Ground-state energy in 8 dimensions of jellium with the softened repulsion 1/√(r² + 1)

Identical classical particles lie in 8 dimensions at mean density 1, with the pair energy v(r) = 1/√(r² + 1). A uniform neutralizing background removes the k = 0 Fourier component. Bound e₀, the infimum of the energy per particle e over all periodic configurations, with any cell and any number of particles in it.

Bounds are rounded outwards (lower ones down, upper ones up). Gaps come from the printed bounds.

The potential is a mixture of Gaussians, v = ∫ exp(−τr²) dμ with dμ = τ^(−1/2) exp(−τ) dτ/√π. Each is positive and has a positive transform, so it contributes at least the larger of 0 and [(π/τ)⁴ − 1]/2, before the background is subtracted. So split v at τ = π into the narrow part s and the wide part w, with ŵ(k) = ∫₀^π (π/τ)⁴ exp(−π²k²/τ) dμ. Poisson summation gives
e = b + ½ Σ n s(r) + ½ Σ m ŵ(k),
where n is the mean number of partners at distance r, m ≥ 0 is the Bragg intensity at |k| > 0 (1 for each reciprocal vector of a lattice), and transforms use exp(−2πik·x). Both sums are nonnegative, as in Onsager's argument, so e₀ ≥ b = [−ŝ(0) − w(0)]/2 ≈ (−0.0060744 − 0.9878111)/2, which rounds down to −0.4969428.

Crystals, with both sums taken over all shells and their tails bounded:
crystal | first two r (n) | ½ Σ n s | first two k (m) | ½ Σ m ŵ | e, at most
E₈ | 1.414 (240), 2 (2160) | 0.000990 | 1.414 (240), 2 (2160) | 0.004187 | −0.491765
D₈* | 1.091 (16), 1.542 (368) | 0.001544 | 1.297 (112), 1.834 (1136) | 0.007694 | −0.487704
A₈* | 1.082 (18), 1.431 (72) | 0.001768 | 1.233 (72), 1.743 (756) | 0.010399 | −0.484775
D₈ | 1.297 (112), 1.834 (1136) | 0.001428 | 1.091 (16), 1.542 (368) | 0.012878 | −0.482636
A₈ | 1.233 (72), 1.743 (756) | 0.001660 | 1.082 (18), 1.431 (72) | 0.015783 | −0.479499
ℤ⁸ | 1 (16), 1.414 (112) | 0.0027446 | 1 (16), 1.414 (112) | 0.0346920 | −0.459506
Carried to more digits, the first has e ≤ −0.49176570.

The sums can't both be small. For any radial Schwartz function g, Σ n g(r) − Σ m ĝ(k) = ĝ(0) − g(0), so g ≤ s and ĝ ≥ −ŵ give Cohn and Kumar's bound e₀ ≥ b + [ĝ(0) − g(0)]/2. One shell, the same in r and k, satisfies this identity for every cubic in x = πr² times e⁻ˣ if x² − 9x + 15 = 0 and n = m = eˣ/((1/2)x − 1). The larger root is x = 6.791, so r = 1.4703 and n = 371.5. A cubic can thus gain at most (371.5/2)(4.672×10⁻⁶ + 1.791×10⁻⁵), which rounds up to 0.00420. With x = πr² and y = πk², the transform takes x, x², x³ times e⁻ˣ to 4 − y, 20 − 10y + y², 120 − 90y + 18y² − y³ times e⁻ʸ. So
g = (−0.0131 − 0.00142x + 0.00161x² − 0.000152x³) e⁻ˣ has
ĝ = (−0.00482 − 0.001y − 0.001126y² + 0.000152y³) e⁻ʸ.
Interval arithmetic proves both inequalities for this pair, which gains 0.00414: e₀ ≥ −0.4929.

Optimized polynomials, verified in the same way. Gaps are relative to the correlation energy, 0.4918, by which the upper bound undercuts the 0 of uncorrelated particles. The shells (uncertified) are the first with a weight over 0.001 in the relaxed optimum, the cheapest n, m ≥ 0 that obey Poisson's formula to that degree. No configuration need have them.
degree | r (n) | k (m) | lower bound | gap | seconds
3 | 1.47 (372) | 1.47 (372) | −0.492747 | 0.20% | 0.08
7 | 1.425 (262), 2.075 (3546) | 1.425 (262), 2.075 (3546) | −0.491955 | 0.038% | 0.1
11 | 1.417 (245), 2.02 (2488) | 1.417 (245), 2.02 (2488) | −0.4918103 | 0.0091% | 0.1
19 | 1.414 (240), 2.002 (2187) | 1.414 (240), 2.002 (2187) | −0.49176906 | 0.00068% | 0.3
31 | 1.414 (240), 2 (2161) | 1.414 (240), 2 (2161) | −0.49176584 | 2.8×10⁻⁵% | 0.4
So −0.49176584 ≤ e₀ ≤ −0.49176570. Cohn, Kumar, Miller, Radchenko and Viazovska proved the E₈ lattice optimal for every Gaussian, so it is the true ground state here.

On the E₈ crystal, the slack n (s − g)/2 or m (ŵ + ĝ)/2 of the last g is shared as under 0.1% at r = 1.414, 0.1% at r = 2, 0.2% at r = 2.449, under 0.1% at k = 1.414, under 0.1% at k = 2, 0.2% at k = 2.449 and 99.5% farther out.

With the g of degree 31, Σ n (s − g) is at most twice the gap of 1.4×10⁻⁷ in any configuration at least as good as the best crystal here. For r ≤ 1.15, s − g ≥ 0.00012, so a particle averages at most 0.0024 partners there, where an ideal gas has 12. For r ≤ 1.25, s − g ≥ 2.6×10⁻⁵, so a particle averages at most 0.011 partners there, where an ideal gas has 24. For 1.55 ≤ r ≤ 1.75, s − g ≥ 9.6×10⁻⁷, so a particle averages at most 0.30 partners there, where an ideal gas has 222.